Weighted clusters for a compass-type model on a six-coordinated cubic net, K = (1, 1)

Spins 1/2 with Pauli matrices σ = (X, Y, Z) sit on an infinite six-coordinated cubic net. Its 3D cell has eight sites (A1 to A8), and A4(0,−2,0) is A4 shifted by (0,−2,0) cells. Each cell's 24 bonds form two symmetry classes:
class 1, K₁ = 1: x-bonds A1–A4(0,−2,0), A1–A4(0,−2,−1), A1–A4(−1,−2,−1), A2–A3, A2–A3(−1,0,−1), A2–A3(0,−1,−1), A5–A8(0,0,1), A5–A8(−1,0,1), A5–A8(0,−1,1), A6–A7(−2,0,0), A6–A7(−2,0,−1), A6–A7(−2,−1,−1) (making sheets)
class 2, K₂ = 1: y-bonds A1–A2, A1–A5, A1–A6, A2–A5, A2–A6, A5–A6; z-bonds A3–A4, A3–A7, A3–A8, A4–A7, A4–A8, A7–A8 (making tetrahedra)
H = Σ K σᵞᵢσᵞⱼ counts each bond once. Here γ is the bond's own axis. Bound the ground-state energy per site, e.

Bounds are rounded outwards (lower ones down, upper ones up). Gaps and percentages come from the printed numbers.

Let k₁, k₂ be the means of ⟨σᵞσᵞ⟩ over each class. Then e = 1.5 k₁ + 1.5 k₂. A symmetry that permutes the bonds' axes permutes X, Y and Z with them, by a rotation that includes time reversal if the permutation is odd. A site's half of its bonds splits by axis into anticommuting sums, with norms (1.5, 1.5) at A1. Their squares add, so e ≥ −√(1.5² + 1.5²) ≥ −2.1214.

Any state bounds e from above. These repeat a unit along the given cell vectors, perhaps with commuting or disjoint gates on top, so that interval arithmetic can evaluate them on the infinite lattice.
optimized unit | repeated by | e ≤
eight unentangled spins | (1,0,0) (0,1,0) (0,0,1) | −1.5 + 10⁻⁶
eight spins with 24 commuting gates exp(−iθSᶻSᶻ), one a bond, in local axes | (1,0,0) (0,1,0) (0,0,1) | −1.5937
one 16-site cluster | (1,0,0) (1,−1,1) (0,1,1) | −1.5938
one 16-site and one 8-site cluster joined by six 4-site gates | (1,0,0) (1,−1,1) (0,1,2) | −1.5938

For Anderson's cluster bound, spread one cell's total couplings, 12 for k₁ and 12 for k₂, over the matching terms in a cluster, to make an operator W. Averaged over its symmetry copies, ⟨W⟩ = 8e in the ground state, so e ≥ λ/8 for its lowest eigenvalue λ. The weights can be tuned, and other terms added with weights that cancel over equivalent places, since neither changes that average. These are six of 44 clusters tried with tuned weights, each the best trade-off of bound and simplicity in its size range, except IV, picked as a weaker contrast:
I, A1 with four of its six neighbours: A1, A5, A4(0,−2,0), A2, A6
II, a class-2 bond with four of its eight neighbours: A1, A2, A5, A6, A3(0,−1,−1), A4(0,−2,−1)
III, a class-1 bond with six of its ten neighbours and one further site: A1, A4(0,−2,0), A8(0,−2,0), A3(0,−2,0), A7(0,−2,0), A5, A2, A6, A5(0,−1,−1)
IV, a class-2 triangle with six of its ten neighbours: A1, A2, A6, A3(−1,0,−1), A3(0,−1,−1), A4(0,−2,−1), A7(−2,0,−1), A4(−1,−2,−1), A7(−2,−1,−1)
V, A1 with its six neighbours and four further sites: A1, A5, A4(0,−2,0), A2, A6, A4(0,−2,−1), A4(−1,−2,−1), A8(0,−2,0), A3(0,−2,0), A7(0,−2,0), A5(0,−1,−1)
VI, A1 with its six neighbours and six further sites: A1, A5, A4(0,−2,0), A2, A6, A8(0,−1,1), A4(0,−2,−1), A4(−1,−2,−1), A8(0,−2,0), A3(0,−2,0), A7(0,−2,0), A3(0,−2,−1), A7(−1,−2,−1)

The table has certified lower bounds on e, with the number of free weights in brackets. The gap is from a row's best bound to the best trial state's energy, relative to that energy's magnitude, 1.5938.
cluster | sites | bonds by class | equal weights | tuned weights | added pair terms | added four-site terms | gap | seconds
I | 5 | 1+6 | −1.7707 | −1.6483 (3) | −1.6483 (10) | −1.6483 (19) | 3.4% | 0.1
II | 6 | 2+6 | −1.7707 | −1.6483 (2) | −1.6483 (7) | −1.6483 (13) | 3.4% | 0.5
III | 9 | 2+12 | −1.7657 | −1.6245 (8) | −1.6245 (43) | not run | 1.9% | 2
IV | 9 | 6+3 | −1.7321 | none free | −1.7321 (1) | none free | 8.7% | 0.3
V | 11 | 4+12 | −1.7674 | −1.6104 (9) | −1.6043 (62) | not run | 0.66% | 10
VI | 13 | 4+14 | −1.7634 | −1.6086 (10) | not run | not run | 0.93% | 20
On V, tuned weights close 90% of the gap from −1.7674 and added pair terms 3.5%. The 6 sites of II beat the 9 of IV by 0.0838.

Number the sites of V from 1 to 11. Each row's terms share its weight evenly.
for | terms | equal weight | mean in a ground state of that W | tuned weight
k₁ | 1–3 | 3 | −0.980 | 9.426
k₁ | 1–6, 1–7 | 6 | −0.994 | 2.166
k₁ | 8–11 | 3 | −0.986 | 0.408
k₂ | 1–2 | 1 | −0.056 | 1.863
k₂ | 1–4, 1–5 | 2 | −0.028 | 3.728
k₂ | 2–4, 2–5 | 2 | −0.248 | 0.69
k₂ | 3–8 | 1 | −0.165 | 1.605
k₂ | 3–9, 3–10 | 2 | 0.000 | 2.796
k₂ | 4–5 | 1 | −0.505 | 0.345
k₂ | 8–9, 8–10 | 2 | 0.000 | 0.727
k₂ | 9–10 | 1 | −1.000 | 0.246
Equal weights let k₂ be −1.000 on 9–10 but 0.000 on the equivalent 8–9. Tuning gives these two terms the weights 0.25 and 0.36, and both means become −0.132 in a mixture of the tuned W's lowest states. With these rounded weights, interval Cholesky factorization proves W ≥ −12.8837, so e ≥ −1.6105. The table's −1.6104 comes from a separate certificate, with the weights tuned to seven decimals.

The best lower bound is the table's entry for V with added pair terms, whose certificate isn't printed. So −1.6043 ≤ e ≤ −1.5938, which is 0.0938 to 0.1043 below the unentangled state's −1.5.
uncertified mean | optimum of cluster V | best trial state | difference × coefficient in e
k₁ | −0.9415 | −0.9529 | −0.0171
k₂ | −0.1280 | −0.1097 | 0.0275
The last column adds up to 0.0104, which differs from cluster V's gap of 0.0105 owing to rounding.

Retuning cluster V, without added terms, at other values of K₂ gives these bounds, beside its uncertified means:
K₂ | e ≥ | k₁ | k₂
0.25 | −1.5078 | −0.99 | −0.04
0.5 | −1.5303 | −0.98 | −0.08
0.75 | −1.5653 | −0.96 | −0.11
1.25 | −1.6634 | −0.92 | −0.15
1.5 | −1.7227 | −0.90 | −0.17
2 | −1.8563 | −0.86 | −0.19
Used as a trial state at another K₂, the original ground state has energy e + (1.5 k₂)(K₂ − 1), which can't be below that row's bound. Since e ≤ −1.5938, K₂ = 1.5 gives k₂ ≥ (−1.7227 + 1.5938)/0.75 ≥ −0.172 and K₂ = 0.5 gives k₂ ≤ (−1.5303 + 1.5938)/(−0.75) ≤ −0.084.